Eight pairs in 16 random-matrix levels, with two bands

A grain has 16 twofold levels at ε₁, …, ε₁₆ = 0, 1.5, 2.6, 3.5, 3.6, 4.4, 5.5, 5.8, 7.2, 9.2, 10.4, 11, 12.2, 12.9, 14.4, 15. With b_i† creating a pair in level i and n_i = b_i†b_i = 0 or 1, H = Σ 2ε_i n_i − Σ G_ij b_i†b_j, where G_ij = 0.5 among odd levels, 0.25 among even ones and 0.1 between the two. Bound the lowest energy E of 16 electrons that are all paired (12,870 states).

Bounds are rounded outwards (lower ones down, upper ones up). Gaps come from the printed numbers.

The best single filling of eight levels gives E ≤ 53.8 − 3 = 50.8. Second-order perturbation theory lowers that by 0.5²/3.4 + 0.5²/7.2 + 0.5²/9.2 + 0.5²/9.8 + … (64 terms) ≈ 0.421, to 50.379, which the bounds below show to be over E. ⟨H⟩ is linear in the positive matrix P_ij = ⟨b_i†b_j⟩ of trace 8, and a single pair's energies are ≥ −0.72, 2.68, 4.50, 6.62, …, so E ≥ 8·(−0.72) = −5.76. Yang's cap of 8·9/16 = 9/2 on P's eigenvalues gives E ≥ (9/2)·(−0.72) + (7/2)·2.68 ≥ 6.14.

Projected BCS gives E ≤ 50.2953 and diagonalization gives E ≤ 50.2255, a gain of 0.5745 on the single filling, and gaps are shares of that. Minimizing ⟨H⟩ under more and more conditions that every state obeys (⪰ 0 marks a Gram matrix) gives lower bounds:
(1) P ⪰ 0, ⟨n_i⟩ ≤ 1 and Σ⟨n_i⟩ = 8 (136 moments, 40 ms): E ≥ 34.7590, gap 2692%. This optimum has |P(1,2)| = 1.00, above √((1 − ⟨n₁⟩)(1 − ⟨n₂⟩)) = √((1 − 1.00)(1 − 1.00)), which (2) forbids.
(2) Holes, ⟨b_i b_j†⟩ ⪰ 0 (136 moments, 50 ms): E ≥ 50.2124, gap 2.3%.
(3) Positive density matrices for all 120 sets of two levels (256 moments, 0.4 s): E ≥ 50.2124, no gain to these digits.
(4) ⟨n_i n_j⟩ ⪰ 0 and Σ_j ⟨n_i n_j⟩ = 8⟨n_i⟩ (256 moments, 0.4 s): E ≥ 50.2124, no gain to these digits.
(5) The 32 matrices ⟨m b_i†b_j + (1 − m) b_j b_i†⟩ ⪰ 0, with m = n_k or 1 − n_k and i, j ≠ k (256 moments, 0.5 s): E ≥ 50.2124, no gain to these digits.
(6) Both halves of (5) separately, with Σ_(k≠i,j) ⟨n_k b_i†b_j⟩ = 7 P_ij for i ≠ j (1,936 moments, 5 s): E ≥ 50.2187, gap 1.2%.
At (5), dropping (2) gives 50.1919, (3) gives 50.2124 and (4) gives 50.2124.

Some of the moments at some of these optima (uncertified), beside the trial states':
optimum | (1) | (2) | (4) | (6) | projected BCS | diagonalization
⟨n₁⟩ | 1.00 | 0.99 | 0.99 | 1.00 | 1.00 | 1.00
⟨n₅⟩ | 1.00 | 0.98 | 0.98 | 0.98 | 0.99 | 0.99
⟨n₆⟩ | 1.00 | 1.00 | 1.00 | 1.00 | 1.00 | 1.00
⟨n₇⟩ | 1.00 | 0.95 | 0.95 | 0.95 | 0.96 | 0.95
⟨n₈⟩ | 0.46 | 0.99 | 0.99 | 0.99 | 0.99 | 0.99
⟨n₉⟩ | 0.35 | 0.07 | 0.07 | 0.06 | 0.06 | 0.06
⟨n₁₀⟩ | 0.03 | 0.01 | 0.01 | 0.01 | 0.003 | 0.01
⟨n₁₁⟩ | 0.07 | 0.01 | 0.01 | 0.01 | 0.01 | 0.01
⟨n₁₂⟩ | 0.02 | 0.003 | 0.003 | 0.003 | 0.001 | 0.002
⟨n₁₆⟩ | 0.01 | 0.0009 | 0.0009 | 0.0009 | 0.0005 | 0.0009
P(8,1) | 0.68 | 0.01 | 0.01 | 0.01 | 0.01 | 0.01
P(8,7) | 0.68 | 0.02 | 0.02 | 0.02 | 0.02 | 0.02
P(8,9) | 0.40 | 0.07 | 0.07 | 0.08 | 0.07 | 0.07
P(8,10) | 0.12 | 0.05 | 0.05 | 0.05 | 0.02 | 0.05
P(8,16) | 0.05 | 0.02 | 0.02 | 0.02 | 0.01 | 0.02
P's top eigenvalue | 8.00 | 1.13 | 1.13 | 1.13 | 1.12 | 1.12

In all, E is 50.2187 to 50.2255, with the lower bound from step (6), whose own certificate isn't printed. Other sectors are bounded by separate runs of step (6) and of the trial states. A single electron added to level 9 blocks it and brings ε = 7.2, for an energy of 57.6881 to 57.6895, while 8 pairs have 50.2187 to 50.2255 and 9 have 64.2505 to 64.2546. The first minus the mean of the other two, an odd–even difference, is 0.4480 to 0.4549, so an unpaired electron in this level costs energy.